Temple's bound for H₇⁶⁺ as a piece of the body-centred cubic lattice

Nuclei 1–7, each of charge 1, are fixed at (0,2,1), (1,1,0), (1,3,0), (2,0,1), (2,2,1), (3,1,2) and (3,3,2), in units of 2.5/√3. An electron in ℝ³, at distances r₁, …, r₇ from them, has H = −½Δ − 1/r₁ − … − 1/r₇ in atomic units. We enclose its ground energy E from a trial function's mean ⟨H⟩ and variance σ².

Bounds are rounded outwards (lower ones down, upper ones up), and gaps come from the printed numbers. Each basis's ⟨H⟩ and Eckart's numerator are rounded up, and ρ and Eckart's denominator down.

The point group is C₁, and no two sites are equivalent. The distances, which the sums use unrounded, are
site | to 1 | to 2 | to 3 | to 4 | to 5 | to 6 | to 7 | others' charge/distance, summed | ⟨H⟩ in its 1s orbital
1 | 0 | 2.5 | 2.5 | 4.08 | 2.89 | 4.79 | 4.79 | 1.81 | −2.29
2 | 2.5 | 0 | 2.89 | 2.5 | 2.5 | 4.08 | 5 | 1.99 | −2.46
3 | 2.5 | 2.89 | 0 | 4.79 | 2.5 | 5 | 4.08 | 1.80 | −2.28
4 | 4.08 | 2.5 | 4.79 | 0 | 2.89 | 2.5 | 4.79 | 1.81 | −2.29
5 | 2.89 | 2.5 | 2.5 | 2.89 | 0 | 2.5 | 2.5 | 2.29 | −2.75
6 | 4.79 | 4.08 | 5 | 2.5 | 2.5 | 0 | 2.89 | 1.80 | −2.28
7 | 4.79 | 5 | 4.08 | 4.79 | 2.5 | 2.89 | 0 | 1.61 | −2.09

If ρ is at most the next level, then ⟨(H−E)(H−ρ)⟩ ≥ 0, so E ≥ ⟨H⟩ − σ²/(ρ − ⟨H⟩) once ⟨H⟩ < ρ. Birman–Schwinger with N Sturmian shells on each of the 7 sites and a bounded tail certifies these floors under the first three levels:
N | lowest | second | third | time
2 | −4.54 | −4.52 | −4.51 | 30 ms
4 | −2.99 | −2.74 | −2.68 | 80 ms
6 | −2.89 | −2.52 | −2.45 | 0.4 s
8 | −2.869 | −2.492 | −2.414 | 2.7 s
So take ρ = −2.5.

As a first trial function u, add up
2e^(−r₁²);
4e^(−r₂²);
−e^(−0.12r₃²) + 2e^(−r₃²);
2e^(−r₄²);
4e^(−0.12r₅²) + 10e^(−r₅²);
2e^(−r₆²);
−e^(−0.12r₇²) + e^(−r₇²).
With T = −½Δ and V = T − H, normalized u has ⟨T⟩ = 0.521, ⟨V⟩ = 3.268, ‖Tu‖² = 0.950, 2⟨Tu,Vu⟩ = 4.573 and ⟨V²⟩ = 11.730. So ⟨H⟩ is in [−2.747, −2.746] and σ² = ‖Hu‖² − ⟨H⟩² ≈ 0.950 − 4.573 + 11.730 − 7.544, from unrounded integrals, is at most 0.563, which gives E ≥ −2.747 − 0.563/0.246 ≥ −5.04.

Now give each site Gaussians with exponents 0.025×2.5ʲ, j = 0–31 for s, 1–10 for p, 1–6 for d and 2–4 for f; the interval integrals take 28 s. Temple uses the Ritz vector, and Lehmann's bound is Temple's maximized over the basis, which grows in j or in angular momentum, whichever gives the smaller σ². The split is the percentage of σ² within 0.12 of a site, from 0.12 to 1.2, and beyond 1.2 (uncertified).
basis | size | ⟨H⟩ | σ² ≤ | split | Temple | Lehmann | its gap/(−E)
s, j≤3 | 28 | −2.785 | 0.395 | 36/52/12 | −4.18 | −4.08 | 45%
s, j≤6 | 49 | −2.831 | 0.270 | 73/18/9 | −3.65 | −3.54 | 25%
s, j≤10 | 77 | −2.833 | 0.0951 | 48/25/27 | −3.12 | −3.08 | 8.6%
sp, j≤10 | 287 | −2.858 | 0.0465 | 88/6/6 | −2.99 | −2.98 | 4.3%
sp, j≤15 | 322 | −2.8580 | 0.00960 | 45/24/31 | −2.885 | −2.884 | 0.91%
spd, j≤15 | 532 | −2.8594 | 0.00471 | 92/4/4 | −2.873 | −2.872 | 0.44%
spd, j≤20 | 567 | −2.85948 | 0.000802 | 56/20/24 | −2.8618 | −2.8615 | 0.071%
spd, j≤25 | 602 | −2.859481 | 0.000419 | 15/39/46 | −2.86065 | −2.86038 | 0.031%
spdf, j≤25 | 749 | −2.859528 | 0.000104 | 51/26/23 | −2.85982 | −2.85975 | 0.0078%
spdf, j≤31 | 791 | −2.859528 | 6.23×10⁻⁵ | 19/43/38 | −2.85971 | −2.85964 | 0.0039%
In the last row Temple's bound is 6.23×10⁻⁵/0.360 ≈ 0.00017 under ⟨H⟩, and beats the Sturmian floor −2.869.

Raising the top exponent from 23283 to 2.3×10⁶ divides σ² by 5.9 and lifts Temple's bound by 0.011, while the unrounded ⟨H⟩ moves by 7×10⁻⁹. A missing cusp costs variance in proportion to (charge × ψ)² at the site. The best ψ has |ψ| = 0.13 at {1}, |ψ| = 0.23 at {2}, |ψ| = 0.13 at {3}, |ψ| = 0.12 at {4}, |ψ| = 0.49 at {5}, |ψ| = 0.11 at {6} and |ψ| = 0.062 at {7}, which, counting every site, predicts shares of 5%, 15%, 5%, 4%, 67%, 3% and 1%; within 0.12 of the sites, the row spd, j≤15 has 5%, 15%, 5%, 4%, 66%, 4% and 1% (rounded to total 100%).

Leaving out some of the 791 functions moves the two unrounded bounds as follows:
left out | ⟨H⟩ rises by | Lehmann falls by
j>10 | 6.4×10⁻⁶ | 0.11
exponents up to 0.0625 | 2.0×10⁻⁷ | 3.4×10⁻⁶
p | 0.00078 | 0.013
d | 0.00093 | 0.0086
f | 4.7×10⁻⁵ | 0.00063
those on {1} | 0.0021 | 0.0051
those on {2} | 0.0060 | 0.013
those on {3} | 0.0021 | 0.0072
those on {4} | 0.0021 | 0.0076
those on {5} | 0.031 | 0.10
those on {6} | 0.0016 | 0.0036
those on {7} | 0.00051 | 0.0026

The second level's floor from N = 2, −4.52, is under E itself and can't serve as ρ. With ρ = −2.74 from N = 4, Temple's last gap would be 0.00052 in place of 0.00017. Lehmann's method with two levels under ρ = −2.42 gives E ≥ −2.85962. Its floor for the second level, with the second Ritz value, puts that level in [−2.47561, −2.47493], which is [0.38391, 0.38469] above E. By Eckart's inequality, at most (⟨H⟩ − E)/(ρ − E) ≤ 9.2×10⁻⁵/0.359 ≤ 0.00026 of the last Ritz vector's squared norm lies outside the true state. Altogether −2.85962 ≤ E ≤ −2.859528.